18 + 12 unequal charges on the sphere S² with the inverse-cube repulsion 1/r³

30 classical particles lie on the unit sphere in ℝ³: 18 of kind A with charge q = 1 and 12 of kind B with charge q = 6. A pair at chord distance r has the energy qq′ times 1/r³. Enclose the lowest total energy E₀.

Bounds are rounded outwards (lower ones down, upper ones up). Unless stated otherwise, gaps come from the printed bounds, and shares of the gap are rounded so that they add up.

With t = x·y = 1 − r²/2, two unit charges have f(t) = 1/(2 − 2t)^(3/2). The zonal polynomials of S² are P₁ = t, P₂ = (3t² − 1)/2, P₃ = (5t³ − 3t)/2, P₄ = (35t⁴ − 30t² + 3)/8, … By the addition theorem, Σ_ij z_i z_j P_k(t_ij) ≥ 0 for any weights z.

First take z = q. Then any h = Σ c_k P_k ≤ f with c₁, c₂, … ≥ 0 gives E₀ ≥ [8100c₀ − 450h(1)]/2, as Σq = 90 and Σq² = 450. That is the Delsarte–Yudin problem for M = 18 equal particles. If their low multipoles vanished, a particle's partners would have Σ t^j = M⟨t^j⟩ − 1, with the uniform average ⟨t^j⟩, that is −1, 5, −1, 2.6, −1, 1.5714, … The best h of degree m touches f at the nodes t of their Gauss or Radau rule, with weights w, and proves 225 Σ w f. The table uses the unrounded t and w.
m | t (w) | f(t) | lower bound
1 | −1/17 (17) | 0.3245 | 1241
2 | −1 (4.2), 1/4 (12.8) | 0.1250, 0.5443 | 1685
3 | −0.611 (8.3), 0.468 (8.7) | 0.1730, 0.9107 | 2105
4 | −1 (1.8), −0.358 (8.39), 0.558 (6.81) | 0.1250, 0.2233, 1.204 | 2318
5 | −0.809 (4.26), −0.135 (7.15), 0.610 (5.59) | 0.1454, 0.2923, 1.453 | 2437
6 | −1 (0.75), −0.698 (4.46), −0.066 (6.48), 0.621 (5.3) | 0.1250, 0.1598, 0.3213, 1.516 | 2459

A single h touches f at the same t for all pairs, whatever their charges. Instead give pairs of the kinds a and b their own h_ab = c_ab + Σ G_k[a, b] P_k ≤ f. If the matrices G_k are positive semidefinite, each multipole term T_k = ½ Σ_ij q_i q_j G_k[a_i, a_j] P_k(t_ij) is nonnegative, and E is a constant plus Σ_pairs qq′(f − h_ab) + Σ T_k. A certificate of degree 4, checked in interval arithmetic, is
h_AA = 0.8939 + 2.199 P₁ + 2.273 P₂ + 1.952 P₃ + 1.109 P₄
h_AB = 0.8849 + 1.744 P₁ + 1.613 P₂ + 1.121 P₃ + 0.492 P₄
h_BB = 0.7999 + 1.384 P₁ + 1.145 P₂ + 0.655 P₃ + 0.219 P₄
The G_k pass an exact positivity test, with determinants 0.0019, 0.00082, 0.022, 0.00081. The constant is qq′c_ab for each pair, less ½q² Σ_k G_k[a, a] for each particle:
E₀ ≥ 153 × 0.8939 + 1296 × 0.8849 + 2376 × 0.7999 − 9 × 7.533 − 216 × 3.403 = 2381.3145.

Semidefinite programs give the best certificates. The middle columns are the dual optimum's nearest shell with at least 0.05 partners, as t (partners), and are uncertified.
degree | A around A | A around B | B around B | lower bound | seconds
1 | 0.031 (17) | −0.024 (18) | −0.083 (11) | 1243 | 0.09
2 | 0.372 (11.66) | 0.298 (13.87) | 0.214 (8.24) | 1695 | 0.1
4 | 0.724 (8.8) | 0.625 (6.15) | 0.501 (4.83) | 2384 | 0.1
6 | 0.837 (4.75) | 0.72 (4.42) | 0.551 (3.95) | 2649 | 0.2
9 | 0.873 (1.51) | 0.753 (5.09) | 0.545 (3.22) | 2723.7 | 0.4
15 | 0.865 (1.19) | 0.763 (4.99) | 0.582 (2.22) | 2745.2 | 0.6
24 | 0.864 (1.19) | 0.763 (4.98) | 0.583 (2.2) | 2745.4 | 1.3

The best of 800 numerical descents (point group C1) has its nearest pairs in these ranges (up to four in a row).
pairs | t (partners) | energy of all such pairs
A around A | 0.89 to 0.78 (1.78), 0.64 to 0.42 (2.89), 0.29 to −0.08 (4.44), −0.17 to −0.98 (7.89) | 170.3
A around B | 0.79 to 0.7 (4.42), 0.56 (0.08), 0.49 to 0.31 (1.92), 0.24 to 0.2 (0.58) | 1316.6
B around B | 0.61 to 0.53 (2.5), 0.37 to 0.12 (2.83), −0.15 to −0.35 (2), −0.45 (0.17) | 1273.9
So 2745.4 ≤ E₀ ≤ 2760.8. Relative to the upper bound, the gap is 11% with a single h of degree 6, and with matrices 55% at degree 1, 39% at 2, 14% at 4, 4.0% at 6, 1.3% at 9, 0.57% at 15 and 0.56% at 24.

From unrounded values, the last gap comes from f − h on AB pairs (24%), T₂ (14%), f − h on AA pairs (9%), T₃ (8%) and other terms, each no larger (45% in all). In the degree-24 certificate, the top eigenvectors of G₁, G₂, …, times the charges, weight a B 3.77, 3.26, 2.7, 2.11, 1.5, 0.88, 0.25, −0.38 times as much as an A, against the charge ratio 6.